Ground state of 21 particles with the inverse-cube repulsion 1/r³ on a sphere under gravity

21 identical classical particles lie on the sphere ρ² + z² = 1, each with the energy U = 10(1 + z) (ρ is the distance from the z axis). Each of the 210 pairs adds v = 1/r³, with r the straight-line distance. Enclose the lowest energy E₀ over all configurations.

Bounds are rounded outwards (lower ones down, upper ones up). Gaps come from the printed bounds, and shares of the gap are rounded so that they add up.

The tangent in r² at r = 1.45 gives v ≥ 0.82004 − 0.23402r² (rounded outwards). All points lie in a ball of squared radius 1, so Σ_pairs r² ≤ 441, while U ≥ 0, and E₀ ≥ 69.

The best of 600 numerical descents (point group C3), with its particles grouped by place on the meridian, and with distances and energies from the unrounded positions:
particles | ρ | z | azimuths φ (°) | nearest r | ΣU | Σv within
3 | 0.689 | 0.725 | 99 219 339 | 0.872 | 51.749 | 1.767
3 | 0.928 | 0.372 | 41 161 281 | 0.775 | 41.167 | 0.722
6 | 0.99 to 1 | −0.13 to −0.03 | 0 76 120 196 240 316 | 0.72 to 0.74 | 55.098 | 10.262
3 | 0.884 | −0.467 | 37 157 277 | 0.668 | 15.987 | 0.835
3 | 0.74 | −0.673 | 103 223 343 | 0.672 | 9.819 | 1.425
3 | 0.398 | −0.917 | 45 165 285 | 0.668 | 2.478 | 9.158
Pairs between rows add 143.614. The total, verified and rounded up, gives E₀ ≤ 344.09.

Let K(x, x′) = Σ_m K_m(s, s′) cos m(φ − φ′), s being the place on the meridian. If each K_m is a positive semidefinite form in a few functions of s, then Σ_ij K, with i = j included, is a sum of squares. Subtracting it and sharing the one-body terms among the pairs gives E₀ ≥ 210 min [v − 2K(x, x′) + W(x) + W(x′)] with W = [U − K(x, x)]/20. With functions adapted to the trial configuration above, a semidefinite program picks K at sampled positions, and the minimum is then bounded rigorously on small cells that cover all positions. Its dual, the relaxed optimum, is a pair distribution that no configuration need have. The table gives its (uncertified) particle count and mean z in zones cut midway between the rows above. Gaps are relative to 21a|v′(a)| = 172, with a = 0.716 the median nearest distance.
functions for m = 0, 1, … | relaxed optimum | lower bound | gap | seconds
4 3 1 | 0.51 at 0.72, 4.12 at 0.4, 0.58 at −0.12, 0.45 at −0.5, 14.97 at −0.65, 0.37 at −0.93 | 257.7 | 50% | 6.5
6 4 3 1 1 | 0.4 at 0.72, 5.12 at 0.4, 0.89 at −0.02, 10.23 at −0.5, 2.18 at −0.64, 2.18 at −0.94 | 299.1 | 26% | 6.9
8 6 5 4 3 2 1 | 2.55 at 0.75, 3.36 at 0.36, 5.57 at −0.1, 2.69 at −0.43, 3.97 at −0.68, 2.86 at −0.91 | 337.93 | 3.6% | 7.6
11 9 7 7 6 5 4 3 1 1 | 2.92 at 0.75, 2.84 at 0.37, 5.76 at −0.04, 3.71 at −0.46, 2.72 at −0.67, 3.05 at −0.9 | 341.89 | 1.3% | 13
13 12 11 10 9 8 7 6 5 4 3 1 1 | 2.93 at 0.74, 3.33 at 0.35, 5.45 at −0.08, 3.35 at −0.45, 3.24 at −0.69, 2.7 at −0.91 | 342.09 | 1.2% | 16

A harmonic costs nothing on a thin ring where its own sum vanishes. On the trial's largest row, the unrounded angles give Σ_ij cos m(φ − φ′) = 0, 0, 6.06, 0, 0, 15.83, 0, 0, 32.81, 0, 0, 0.52 for m = 1 to 12. Of the best kernel's gap of 2.00 (with shares from unrounded values), 37% is the trial's Σ_ij K, led by m = 0 (13%), m = 6 (12%) and m = 3 (11%). Passing from sampled positions to whole cells loses 20%, and the rest is pairs above the minimum.

The number n of particles with z > cos(13π/16) ≈ −0.831 is 18 in the trial and 18.63 in the best kernel's relaxed optimum. Adding up the table's zones by their means would give 18.30, but the cut runs through a zone. Once n is fixed, pairs with two, one or no particles there can have separate minima. For n = 18 a new kernel gives 153 × 1.6285 + 54 × 1.62817 + 3 × 1.62817 ≥ 341.96. One more kernel is made for n = 0 to 17 together and one for n = 19 to 21 together (26 s in all), and each n takes the best bound from any kernel, the earlier ones included:
n | E, at least
0 to 4 | 344.14
5 | 343.90
6 | 343.68
7 | 343.46
8 | 343.26
9 | 343.07
10 | 342.90
11 | 342.73
12 | 342.58
13 | 342.44
14 | 342.32
15 | 342.20
16 | 342.10
17 to 21 | 342.09
Bounds above 344.09 rule out all but n = 5 to 21 for a ground state. In all, 342.09 ≤ E₀ ≤ 344.09, a gap of 1.2% against the tangent's 160%.